The 4sσ level of OH⁸⁺ at R = 0.8 bohr

An electron in ℝ³ has H = −½Δ − 8/r_A − 1/r_B in atomic units, with A and B fixed 0.8 apart. In ξ = (r_A+r_B)/0.8 and η = (r_B−r_A)/0.8, 4sσ has axial angular momentum m = 0, 3 nodes in ξ and no node in η. We enclose the 4sσ eigenvalue E.

Bounds are rounded outwards (lower ones down, upper ones up). Gaps and percentages come from the printed numbers, unless stated otherwise.

At R = 0 the level is the 4s state of charge 9, at −81/32. At large R, 4sσ becomes A's n = 4 parabolic state with n₁ = 3, n₂ = 0, at −2.

With E = −(25/8)p², 2r_Ar_B(H−E) splits into
X = −∂(ξ²−1)∂ + p²(ξ²−1) − 7.2ξ on ξ > 1 and Y = −∂(1−η²)∂ + p²(1−η²) − 5.6η on |η| < 1.
Let α be X's fourth eigenvalue, and β Y's lowest. Both grow with p, and they cancel at the p of 4sσ. So any p and λ with α ≥ λ ≥ −β prove E ≥ −(25/8)p², and the reverse inequalities prove the reverse.

For a lower bound take p = 0.875 and λ = 2.6, and put ν = 7.2/2p = 144/35 and x = 1.75(ξ−1). Expand in Laguerre functions, f = e^(−x/2) Σ cₖLₖ(x). X is the diagonal 3.5(k+1/2) − ν(ν−1) − 7.2, plus D†D with D = x d/dx + x/2 − 109/35. D†D is a sum of squares that link neighbouring k. Dropping the squares that reach k ≥ 6 can only lower X − 2.6. It leaves a diagonal tail ≥ 0.136 and this form, exact in the proof and rounded here:
−20.86c₀² − 17.36c₁² − 13.86c₂² − 10.36c₃² − 6.863c₄² − 3.363c₅² + (3.114c₀ + c₁)² + (2.114c₁ + 2c₂)² + (1.114c₂ + 3c₃)² + (0.1143c₃ + 4c₄)² + (−0.8857c₄ + 5c₅)².
Gaussian elimination, here and below on the exact form, gives the pivots −11.2 (c₀), −11.0 (c₁), −7.00 (c₂), 0.247 (c₃), 9.07 (c₄), 19.5 (c₅). Each negative one counts an eigenvalue under λ, and with 3 negative pivots, α ≥ 2.6.

On series Σ (2l+1)uₗPₗ(η) of Legendre polynomials, Y + 2.6 has the form Σ [(2l+1)(l²+l−3)uₗ² + 5.6(l+1)(uₗ−uₗ₊₁)² + 0.765625(l+1)(l+2)(uₗ−uₗ₊₂)²/(2l+3)]. Dropping the squares that reach l ≥ 4 leaves a tail ≥ 17 and this symmetric 4×4 band matrix:
l | diagonal | to l+1 | to l+2 | pivot
0 | 3.110 | −5.6 | −0.5104 | 3.11
1 | 14.72 | −11.2 | −0.9188 | 4.64
2 | 43.51 | −16.8 | – | 11.7
3 | 80.72 | – | – | 49.2
With no negative pivot, β ≥ −2.6 and E ≥ −(25/8)(0.875)² ≥ −2.393.

For an upper bound keep every square, but set the coefficients with k ≥ 6 or l ≥ 4 to zero, which can only raise α and β. At p = 0.865, λ = 2.45 and ν = 720/173, X − 2.45 gives
−21.08c₀² − 17.62c₁² − 14.16c₂² − 10.70c₃² − 7.239c₄² − 3.779c₅² + (3.162c₀ + c₁)² + (2.162c₁ + 2c₂)² + (1.162c₂ + 3c₃)² + (0.1618c₃ + 4c₄)² + (−0.8382c₄ + 5c₅)² + (−1.838c₅)²,
with pivots −11.1 (c₀), −11.0 (c₁), −7.12 (c₂), 0.0342 (c₃), −2.78 (c₄), 30.9 (c₅), so α < 2.45. Y + 2.45 gives Σ [(2l+1)(l²+l−3.15)uₗ² + 5.6(l+1)(uₗ−uₗ₊₁)² + 0.748225(l+1)(l+2)(uₗ−uₗ₊₂)²/(2l+3)], which is about −3.2 at (u₀, u₁, u₂, u₃) = (25, 13, 4, 1). So β < −2.45 and E < −2.338.

Keeping N Laguerre and L Legendre terms, and tuning p, gives these bounds on E. The spreads are the distances between the two bounds on α, and on β, at the true p.
N | L | α spread | β spread | lower | upper | gap/(−E) | time
0 | 0 | – | – | −5.12 | none | – | 4 ms
5 | 2 | 4 | 2 | −2.96 | −2.26 | 30% | 7 ms
6 | 4 | 0.3 | 0.03 | −2.370 | −2.341 | 1.2% | 6 ms
8 | 4 | 2×10⁻⁵ | 0.03 | −2.3461 | −2.3412 | 0.21% | 7 ms
8 | 6 | 2×10⁻⁵ | 2×10⁻⁵ | −2.3415306 | −2.3415229 | 0.00033% | 6 ms
10 | 8 | 2×10⁻⁶ | 3×10⁻⁹ | −2.34152616 | −2.34152586 | 1.3×10⁻⁵% | 7 ms
13 | 8 | 6×10⁻⁸ | 3×10⁻⁹ | −2.341526081 | −2.341526070 | 4.7×10⁻⁷% | 7 ms
The first row, with no squares, solves 14p + 3.6/p − 12.96/p² = 12.8. With long cuts but one whole group of squares omitted, the bound is −4.14 without D†D (77% too low), −2.79 without 5.6(1−η) (19% too low) and −2.393 without p²(1−η²) (2.2% too low).

Uncertified, the eigenfunctions of X and Y for 4sσ have ⟨ξ⟩ = 3.521, ⟨ξ²⟩ = 20.63, ⟨η⟩ = 0.716 and ⟨η²⟩ = 0.584. So ⟨1/r_A⟩ = (5/2)(3.521 + 0.716)/(20.63 − 0.584) = 0.528, ⟨1/r_B⟩ = (5/2)(3.521 − 0.716)/(20.63 − 0.584) = 0.350. Their unrounded values give ⟨−½Δ⟩ = 2.24 and, by the virial theorem, dE/dR = 0.13.

Stretching OH⁸⁺ in 4sσ, cuts that reach a gap of 0.01% before rounding give:
R | p | N | L | E
0.4 | 0.44 | 10 | 5 | [−2.4091, −2.4090]
0.8 | 0.87 | 7 | 5 | [−2.3418, −2.3415]
1.2 | 1.3 | 6 | 6 | [−2.2969, −2.2967]
2 | 2.1 | 6 | 7 | [−2.2376, −2.2375]
3 | 3.1 | 5 | 8 | [−2.1913, −2.1910]
6 | 6.2 | 5 | 10 | [−2.1213, −2.1211]